A few dressed operators in place of all of T1 and T2: 6 electrons in 8 orbitals of dimethylzinc with its C1–Zn–C3 angle at 180°

Dimethylzinc (C₂H₆Zn, SMILES C[Zn]C, with its heavy atoms numbered from the left), with its C1–Zn–C3 angle set to 180°. Its heavy atoms lie along x. Bond lengths in Å: C1–Zn, Zn–C3 2.04; C1–H6 1.09. We keep 6 electrons in 8 atom-centred combinations of RHF/def2-SVP orbitals, and freeze the other 42. They are 1 = sp(C1→H6), 2 = s(H6), 3 = sp(C1→Zn), 4 = sp(Zn→C1), 5 = sp(Zn→C3), 6 = sp(C3→Zn), 7 = py(Zn), 8 = pz(Zn).

H = Σ h_pq E_pq + ½ Σ (pq|rs)(E_pq E_rs − δ_qr E_ps), where E_pq = a_p†a_q + b_p†b_q, and a and b annihilate up and down electrons. Our bounds are for this finite model, defined by these rounded integrals, with h_pq = h_qp, (pq|rs) = (qp|rs) = (rs|pq) and all others zero. Repulsion integrals under 5 were replaced by their mean field. All energies are in millihartree.
h11 = −2127, h22 = −1731, h33 = −2124, h44 = −1491, h55 = −1279, h66 = −1470, h77 = −1306, h88 = −1311, h12 = −404, h13 = −130, h14 = −58, h15 = 29, h16 = 4, h17 = −21, h18 = −22, h23 = −40, h24 = −60, h25 = 22, h26 = −18, h27 = −8, h28 = −17, h34 = −239, h35 = 65, h36 = −27, h37 = −2, h38 = −4, h45 = −156, h46 = 26, h47 = −15, h48 = −34, h56 = −269, h57 = 1, h58 = 2, h68 = −1, h78 = −2
(11|11) = 791, (11|22) = 497, (11|33) = 613, (11|44) = 306, (11|55) = 179, (11|66) = 137, (11|77) = 225, (11|88) = 224, (22|22) = 812, (22|33) = 365, (22|44) = 236, (22|55) = 154, (22|66) = 122, (22|77) = 184, (22|88) = 188, (33|33) = 725, (33|44) = 362, (33|55) = 202, (33|66) = 153, (33|77) = 254, (33|88) = 252, (44|44) = 388, (44|55) = 268, (44|66) = 202, (44|77) = 315, (44|88) = 315, (55|55) = 388, (55|66) = 362, (55|77) = 315, (55|88) = 315, (66|66) = 727, (66|77) = 255, (66|88) = 255, (77|77) = 340, (77|88) = 300, (88|88) = 341
(12|12) = 16, (13|13) = 59, (14|14) = 5, (23|23) = 6, (34|34) = 16, (45|45) = 6, (47|47) = 48, (48|48) = 49, (56|56) = 15, (57|57) = 48, (58|58) = 48, (78|78) = 20
(11|13) = 22, (11|14) = 21, (11|15) = −5, (11|17) = −8, (11|18) = −14, (11|23) = 15, (11|24) = −7, (11|34) = −27, (11|35) = −10, (11|45) = −9, (11|46) = 10, (11|48) = 8, (22|12) = 28, (22|13) = 17, (22|14) = 17, (22|15) = −5, (22|18) = −5, (22|23) = −9, (22|24) = −8, (22|25) = −7, (22|26) = −8, (22|27) = −6, (22|28) = −10, (22|34) = −6, (22|35) = −7, (22|45) = −6, (22|46) = 7, (22|47) = 13, (22|48) = 22, (33|12) = −20, (33|13) = 23, (33|14) = 11, (33|15) = −5, (33|18) = −6, (33|23) = 26, (33|24) = −9, (33|34) = −13, (33|35) = −14, (33|45) = −10, (33|46) = 11, (44|13) = 13, (44|23) = 10, (44|24) = −6, (44|34) = 26, (44|35) = −12, (44|45) = 10, (44|56) = 6, (55|13) = 6, (55|23) = 5, (55|24) = −5, (55|25) = 8, (55|34) = 6, (55|45) = 10, (55|46) = −11, (55|56) = 25, (66|25) = 10, (66|35) = 11, (66|45) = −10, (66|46) = −12, (66|56) = −15, (77|13) = 7, (77|23) = 6, (77|24) = −5, (77|34) = 12, (77|45) = 16, (77|56) = 11, (88|13) = 8, (88|23) = 6, (88|34) = 12, (88|45) = 16, (88|56) = 11
(12|13) = 6, (13|34) = 5, (13|47) = 6, (13|48) = 11, (14|48) = 6, (47|57) = 25, (48|58) = 25

Can we bound the energy E of the lowest singlet to within 0.2 with a few well-chosen sums of cubic operators? The variational 2-RDM (two-electron reduced density matrix) lower bound, or bootstrap, is a semidefinite program. Its unknowns are the one- and two-body moments (expectation values), and it minimizes ⟨H⟩ under conditions that the true state meets. The moments that it finds, the minimizer, need not be those of any state. They can be taken real, and averaged over spin rotations. We start with the sum rules ⟨N⟩ = 6, ⟨E_pq N⟩ = 6⟨E_pq⟩ and ⟨S²⟩ = 0, and with ⟨O†O⟩ ≥ 0 for every O that removes two electrons (the P condition), adds two (Q) or moves one (G). The three-index conditions T1 and T2 are large, so we impose them only on a few chosen operators, such as eigenvectors of their matrices at the current minimizer. Each can give a separate inequality, or a row of a small matrix, which covers their combinations too. At each step we try further conditions, shortlist them by their results, and from that list keep the cheapest that meets the target, or else the cheapest that gains at least nine tenths as much as the best.

For orbital 1, say, α1 = a1†a1, β1 = b1†b1, α1′ = 1 − α1, S1 is its spin, and d1 projects on double occupation. A configuration lists the number of electrons in each orbital. The upper bound comes from a trial state, here the lowest singlet eigenvector, at −7734.558. Its main configurations, with their weights rounded down, are 11111100 15.8%, 11110200 11.4%, 11201100 11.4%, 11200200 7.6%, 20111100 7.1%, 20110200 5.2%. Numbers are computed in floating point unless they are called proved. Proved bounds are rounded outwards. Unproved energies and gains can be off by 1 in their last digit, as we round them so that they add up. Working uses the printed numbers, an expectation value given without working uses the unrounded moments, and a 0 may be a small number rounded.

Step 1. P, Q and G give −7738.079, which leaves a gap of 3.521. We show a few of the moments, rounded, in units of 10⁻⁴. We mostly pick ones that differ a lot from the trial state's, or that a test below depends on.
moment | meaning | trial state | minimizer
S1·S3 | spin correlation of sp(C1→H6) and sp(C1→Zn) | 87 | 138
S2·S3 | spin correlation of s(H6) and sp(C1→Zn) | −95 | −133
S3·S5 | spin correlation of sp(C1→Zn) and sp(Zn→C3) | 88 | 139
S3·S6 | spin correlation of sp(C1→Zn) and sp(C3→Zn) | −288 | −360
E54 | an electron from sp(Zn→C1) to sp(Zn→C3) | 1750 | 1823
E81 | an electron from sp(C1→H6) to pz(Zn) | 1142 | 1196
E13E41 | electrons from sp(C1→Zn) to sp(C1→H6) and from sp(C1→H6) to sp(Zn→C1) | −4908 | −4856
Against the trial state, the minimizer changes the terms of H that move no electrons by −2.44. Among the others, it saves most on moving an electron from sp(Zn→C1) to sp(Zn→C3) (−2.98).

Erdahl's T1 condition is ⟨O†O + OO†⟩ ≥ 0 for any sum O of products of three annihilators. The three-body terms cancel. T2 is like T1, but for products of a creator followed by two annihilators.
We count one eigenvector for each spin multiplet, and mark the quartets with a star. T1's lowest eigenvalues are −36, −31, −29, −28, −26, −21, −21, −20, −17. T2's lowest eigenvalues are −86, −67, −60, −56, −54, −51, −48, −47, −45. The lowest eigenvector of T2 begins 0.27 b6†b6b5 + 0.26 a5†b6a6 − 0.25 a6†b5a5 + 0.21 b5†b6b5 + 0.18 b3†b4b3. These terms carry 28% of its weight, and on their own give ⟨O†O + OO†⟩ = 2919, so the small terms are what makes it negative.

To find the numbered tests, we scan thousands of simple three-index inequalities at the minimizer, and pick a few that it breaks, favouring short ones with a large estimated gain.

(1) This tests the amplitude for moving an electron from sp(C1→Zn) to sp(Zn→C1) with the T1 operators u = a1a2a3, v = a1a2a4 and w = a3a4a6, writing (u,v) for ⟨u†v + vu†⟩.
(u,u) = ⟨α1α2α3 + α1′α2′α3′⟩ = ⟨1 − α1 − α2 − α3 + α1α2 + α1α3 + α2α3⟩ = 28
(v,v) = ⟨α1α2α4 + α1′α2′α4′⟩ = ⟨1 − α1 − α2 − α4 + α1α2 + α1α4 + α2α4⟩ = 82
(w,w) = ⟨α3α4α6 + α3′α4′α6′⟩ = ⟨1 − α3 − α4 − α6 + α3α4 + α3α6 + α4α6⟩ = 20
(u,v) = ⟨−a4†a3 + a4†a3α1 + a4†a3α2⟩ = −54
(u,w) = ⟨a4†a6†a2a1⟩ = 10
(v,w) = ⟨−a3†a6†a2a1⟩ = −4
For O = 3u + 2v − w, (O,O) = 9(28) + 4(82) + 20 + 12(−54) − 6(10) − 4(−4) = −92, which is impossible. The trial state gives 33.

T2′ extends T2 by letting each of its two squares add its own single annihilators, on any of the same orbitals, to O. Three sets in braces give the orbitals for each of O's three factors. Eigenvectors halfway to the trial state are taken at the mean of its moments and the minimizer's.
A condition's cost is its number of Lagrange multipliers: one for an equation or inequality, and r(r + 1)/2 for each spin block with r rows, which makes 6304 for P, Q and G. Its gain is the rise in the bound when we add it and solve again.
To search for good orbitals for a type of condition, we estimate the gains of many choices, solve with up to three of the most promising, and list the best. Other candidates may just take the orbitals of a numbered test. In all we solve with 12 conditions, and list 11.
condition | cost | gain
lowest T1 eigenvector | 1 | 0.277
lowest T2 eigenvector | 1 | 0.572
(1) with any coefficients | 6 | 0.061
7 lowest T1 eigenvectors as separate inequalities | 7 | 0.479
7 lowest T2 eigenvectors as separate inequalities | 7 | 0.658
14 lowest T2 eigenvectors as separate inequalities | 14 | 0.676
7 lowest T1 eigenvectors halfway to the trial state as one matrix | 22 | 0.837
7 lowest T1 eigenvectors as one matrix | 28 | 0.559
7 lowest T2 eigenvectors as one matrix | 28 | 0.824
T2 on {3,4}†{4,6}{5,6} | 126 | 0.154
T2′ on the commutators [H, a_p] | 300 | 0.064
We keep the 7 lowest T1 eigenvectors halfway to the trial state as one matrix, and the gap falls to 2.684.

Step 2.
moment | meaning | trial state | minimizer
S2·S3 | spin correlation of s(H6) and sp(C1→Zn) | −95 | −124
S3·S5 | spin correlation of sp(C1→Zn) and sp(Zn→C3) | 88 | 148
S4·S6 | spin correlation of sp(Zn→C1) and sp(C3→Zn) | 86 | 145
E54 | an electron from sp(Zn→C1) to sp(Zn→C3) | 1750 | 1801
E13E41 | electrons from sp(C1→Zn) to sp(C1→H6) and from sp(C1→H6) to sp(Zn→C1) | −4908 | −4868

T1's lowest eigenvalues are −25, −20, −19, −17, −17, −16, −15, −14, −13. T2's lowest eigenvalues are −51, −43, −42, −35, −35, −34, −32, −31, −29. The lowest eigenvector of T2 begins 0.23 b6†b6b5 + 0.23 a5†b6a6 − 0.20 a4†b3a3 − 0.20 a6†b5a5 + 0.19 b3†b4b3. These terms carry 22% of its weight, and on their own give ⟨O†O + OO†⟩ = 1759.

(2) This tests the amplitude for moving an electron from sp(C1→Zn) to sp(Zn→C1) with the T1 operators u = a1a2a3, v = a1a2a4 and w = a2a3a4.
(u,u) = ⟨α1α2α3 + α1′α2′α3′⟩ = ⟨1 − α1 − α2 − α3 + α1α2 + α1α3 + α2α3⟩ = 28
(v,v) = ⟨α1α2α4 + α1′α2′α4′⟩ = ⟨1 − α1 − α2 − α4 + α1α2 + α1α4 + α2α4⟩ = 78
(w,w) = ⟨α2α3α4 + α2′α3′α4′⟩ = ⟨1 − α2 − α3 − α4 + α2α3 + α2α4 + α3α4⟩ = 104
(u,v) = ⟨−a4†a3 + a4†a3α1 + a4†a3α2⟩ = −48
(u,w) = ⟨−a4†a1 + a4†a1α2 + a4†a1α3⟩ = −30
(v,w) = ⟨a3†a1 − a3†a1α2 − a3†a1α4⟩ = 20
For O = 7u + 4v + w, (O,O) = 49(28) + 16(78) + 104 + 56(−48) + 14(−30) + 8(20) = −224, which is impossible. The trial state gives 119. Mixing in 224/343 ≈ 65% of the trial state would repair it, so alone it can close at most that much of the gap.

We solve with 11 conditions, and list 10.
condition | cost | gain
lowest T2 eigenvector | 1 | 0.261
(2) alone | 1 | 0.014
7 lowest T1 eigenvectors as separate inequalities | 7 | 0.240
7 lowest T2 eigenvectors as separate inequalities | 7 | 0.327
14 lowest T1 eigenvectors as separate inequalities | 14 | 0.244
7 lowest T1 eigenvectors as one matrix | 28 | 0.284
7 lowest T2 eigenvectors as one matrix | 28 | 0.371
7 lowest T1 eigenvectors in one matrix with those kept | 92 | 0.375
14 lowest T2 eigenvectors as one matrix | 92 | 0.494
T1 on {1,2}{1,2,3}{2,3,4} | 146 | 0.044
We keep the 14 lowest T2 eigenvectors as one matrix, and the gap falls to 2.190.

Step 3.
moment | meaning | trial state | minimizer
d8 | pz(Zn) doubly occupied | 10 | 16
S3·S5 | spin correlation of sp(C1→Zn) and sp(Zn→C3) | 88 | 121
S4·S6 | spin correlation of sp(Zn→C1) and sp(C3→Zn) | 86 | 119
E54 | an electron from sp(Zn→C1) to sp(Zn→C3) | 1750 | 1774
E81E28 | electrons from sp(C1→H6) to pz(Zn) and from pz(Zn) to s(H6) | 53 | 67

T1's lowest eigenvalues are −14, −13, −11, −10, −9.6, −8.9, −8.3*, −8.3, −7.5. T2's lowest eigenvalues are −26, −22, −21, −20, −20, −19, −18, −17, −17. The lowest eigenvector of T2 begins 0.38 b3†b2b1 + 0.25 a3†b2a1 − 0.24 a1†a3b2 − 0.20 a1†b2a2 − 0.18 a2†a3b1. These terms carry 34% of its weight, and on their own give ⟨O†O + OO†⟩ = 370.

(3) This tests the amplitude for moving an electron from sp(C1→H6) to s(H6) with the T2 operators u = b8†a1a8 and v = b8†a2a8.
(u,u) = ⟨α1α8β8′ + α1′α8′β8⟩ = ⟨β8 + α1α8 − α1β8 − α8β8⟩ = 82 + 9 − 40 − 16 = 35
(v,v) = ⟨α2α8β8′ + α2′α8′β8⟩ = ⟨β8 + α2α8 − α2β8 − α8β8⟩ = 82 + 8 − 42 − 16 = 32
(u,v) = ⟨a2†a1α8 − a2†a1β8⟩ = 1 − 36 = −35
For O = u + v, (O,O) = 35 + 32 + 2(−35) = −3, which is impossible. The trial state gives 1.9.

condition | cost | gain
lowest T2 eigenvector | 1 | 0.128
(3) with any coefficients | 3 | 0.004
7 lowest T1 eigenvectors as separate inequalities | 7 | 0.199
7 lowest T2 eigenvectors as separate inequalities | 7 | 0.251
14 lowest T1 eigenvectors as separate inequalities | 14 | 0.212
7 lowest T1 eigenvectors as one matrix | 22 | 0.224
7 lowest T2 eigenvectors as one matrix | 28 | 0.331
7 lowest T1 eigenvectors in one matrix with those kept | 81 | 0.285
7 lowest T2 eigenvectors in one matrix with those kept | 211 | 0.446
T2′ on the commutators [H, a_p] | 300 | 0.000
We keep the 7 lowest T2 eigenvectors in one matrix with those kept, and the gap falls to 1.744.

Step 4.
moment | meaning | trial state | minimizer
S3·S5 | spin correlation of sp(C1→Zn) and sp(Zn→C3) | 88 | 115
S4·S5 | spin correlation of sp(Zn→C1) and sp(Zn→C3) | −177 | −209
S4·S6 | spin correlation of sp(Zn→C1) and sp(C3→Zn) | 86 | 115
E54 | an electron from sp(Zn→C1) to sp(Zn→C3) | 1750 | 1762
E84E85 | electrons from sp(Zn→C1) to pz(Zn) and from sp(Zn→C3) to pz(Zn) | −142 | −178
Against the trial state, the minimizer changes the terms of H that move no electrons by −1.43. Among the others, it saves most on moving an electron from sp(Zn→C1) to sp(Zn→C3) (−0.40), then two electrons from sp(Zn→C1) and sp(Zn→C3) to pz(Zn) (−0.18), then a pair from sp(C1→H6) to sp(C1→Zn) (−0.16).

T1's lowest eigenvalues are −9.9, −9.0, −7.0, −6.5, −5.8, −5.4, −5.3, −4.6, −4.3. T2's lowest eigenvalues are −15, −14, −14, −13, −13, −12, −11, −11, −11. The lowest eigenvector of T2 begins 0.28 a1†b3a3 + 0.23 a4†b2a2 − 0.15 a4†b3a2 − 0.15 a2†a4b3 − 0.14 a1†b3a1. These terms carry 20% of its weight, and on their own give ⟨O†O + OO†⟩ = 324.

We solve with 10 conditions, and list 9.
condition | cost | gain
7 lowest T1 eigenvectors as separate inequalities | 7 | 0.149
7 lowest T2 eigenvectors as separate inequalities | 7 | 0.236
7 lowest T2 eigenvectors halfway to the trial state as one matrix | 22 | 0.346
7 lowest T1 eigenvectors as one matrix | 28 | 0.181
7 lowest T1 eigenvectors halfway to the trial state as one matrix | 28 | 0.254
7 lowest T2 eigenvectors as one matrix | 28 | 0.273
7 lowest T1 eigenvectors in one matrix with those kept | 92 | 0.220
T2 on {1,2,4,8}†{8}{1,2} | 172 | 0.007
7 lowest T2 eigenvectors in one matrix with those kept | 379 | 0.402
We keep the 7 lowest T2 eigenvectors in one matrix with those kept, and the gap falls to 1.342.

Step 5.
moment | meaning | trial state | minimizer
S3·S5 | spin correlation of sp(C1→Zn) and sp(Zn→C3) | 88 | 108
S4·S5 | spin correlation of sp(Zn→C1) and sp(Zn→C3) | −177 | −199
S4·S6 | spin correlation of sp(Zn→C1) and sp(C3→Zn) | 86 | 104
E31 | an electron from sp(C1→H6) to sp(C1→Zn) | −245 | −232
E81 | an electron from sp(C1→H6) to pz(Zn) | 1142 | 1153

T1's lowest eigenvalues are −6.2, −5.2, −4.7, −4.6, −4.3, −4.1, −3.6, −3.5, −3.4*. T2's lowest eigenvalues are −10, −9.7, −9.2, −9.0, −8.8, −8.3, −8.0, −7.6, −7.4. The lowest eigenvector of T2 begins 0.24 b8†b2b1 + 0.21 a8†b8a1 − 0.20 a1†b2a2 + 0.16 a2†b1a1 − 0.16 a8†b8a3. These terms carry 19% of its weight, and on their own give ⟨O†O + OO†⟩ = 234.

condition | cost | gain
lowest T1 eigenvector | 1 | 0.026
7 lowest T1 eigenvectors as separate inequalities | 7 | 0.079
7 lowest T2 eigenvectors as separate inequalities | 7 | 0.151
7 lowest T1 eigenvectors as one matrix | 28 | 0.102
7 lowest T2 eigenvectors as one matrix | 28 | 0.173
7 lowest T2 eigenvectors halfway to the trial state as one matrix | 28 | 0.234
T1 on {1,2}{1,3}{2,4} | 88 | 0.006
7 lowest T1 eigenvectors in one matrix with those kept | 92 | 0.132
7 lowest T2 eigenvectors in one matrix with those kept | 596 | 0.261
We keep the 7 lowest T2 eigenvectors in one matrix with those kept, and the gap falls to 1.081.

Step 6.
moment | meaning | trial state | minimizer
S1·S6 | spin correlation of sp(C1→H6) and sp(C3→Zn) | −8 | 6
S3·S5 | spin correlation of sp(C1→Zn) and sp(Zn→C3) | 88 | 107
S4·S5 | spin correlation of sp(Zn→C1) and sp(Zn→C3) | −177 | −200
E31 | an electron from sp(C1→H6) to sp(C1→Zn) | −245 | −233
E54 | an electron from sp(Zn→C1) to sp(Zn→C3) | 1750 | 1757

T1's lowest eigenvalues are −5.1, −5.0, −4.2, −3.7, −3.2, −2.9, −2.8*, −2.6, −2.2. T2's lowest eigenvalues are −7.0, −6.6, −6.4, −6.4, −6.0, −5.9*, −5.8, −5.6, −5.4. The lowest eigenvector of T2 begins 0.29 a3†b1a1 + 0.26 b4†b2b1 + 0.20 b3†b2b1 − 0.20 a3†b2a2 + 0.17 b5†b2b1. These terms carry 26% of its weight, and on their own give ⟨O†O + OO†⟩ = 46.

We solve with 10 conditions, and list 9.
condition | cost | gain
lowest T2 eigenvector | 1 | 0.036
7 lowest T1 eigenvectors as separate inequalities | 7 | 0.055
7 lowest T2 eigenvectors as separate inequalities | 7 | 0.093
7 lowest T1 eigenvectors as one matrix | 22 | 0.074
7 lowest T1 eigenvectors halfway to the trial state as one matrix | 22 | 0.094
7 lowest T2 eigenvectors as one matrix | 22 | 0.107
7 lowest T1 eigenvectors in one matrix with those kept | 81 | 0.092
T2 on {8}†{3,8}{1,2,3} | 81 | 0.002
7 lowest T2 eigenvectors in one matrix with those kept | 823 | 0.181
We keep the 7 lowest T2 eigenvectors in one matrix with those kept, and the gap falls to 0.900.

We stop here, at our limit of six steps.

These six additions cost 2123, and fall short of the target. Leaving out each addition in turn would lose 0.048, 0.000, 0.000, 0.000, 0.000 and 0.181. For comparison, P, Q and G would leave 1.068 with all of T1 at a cost of 15792, or 0.057 with all of T2′ at a cost of 164856.

For the conditions that we kept, the Lagrange multipliers write H as a constant plus terms with nonnegative expectation values (a sum-of-squares certificate, too long to print). Rounding them and the trial state, checking in exact arithmetic and rounding the result outwards proves −7735.458 ≤ E ≤ −7734.558.
Evaluating the certificate in the trial state shows where the remaining gap is, rounded so as to add up: 0.125 in P, 0.032 in Q, 0.325 in G, 0.026 in step 1's addition, 0.061 in step 5's addition and 0.331 in step 6's addition. The other conditions have under 0.001 each.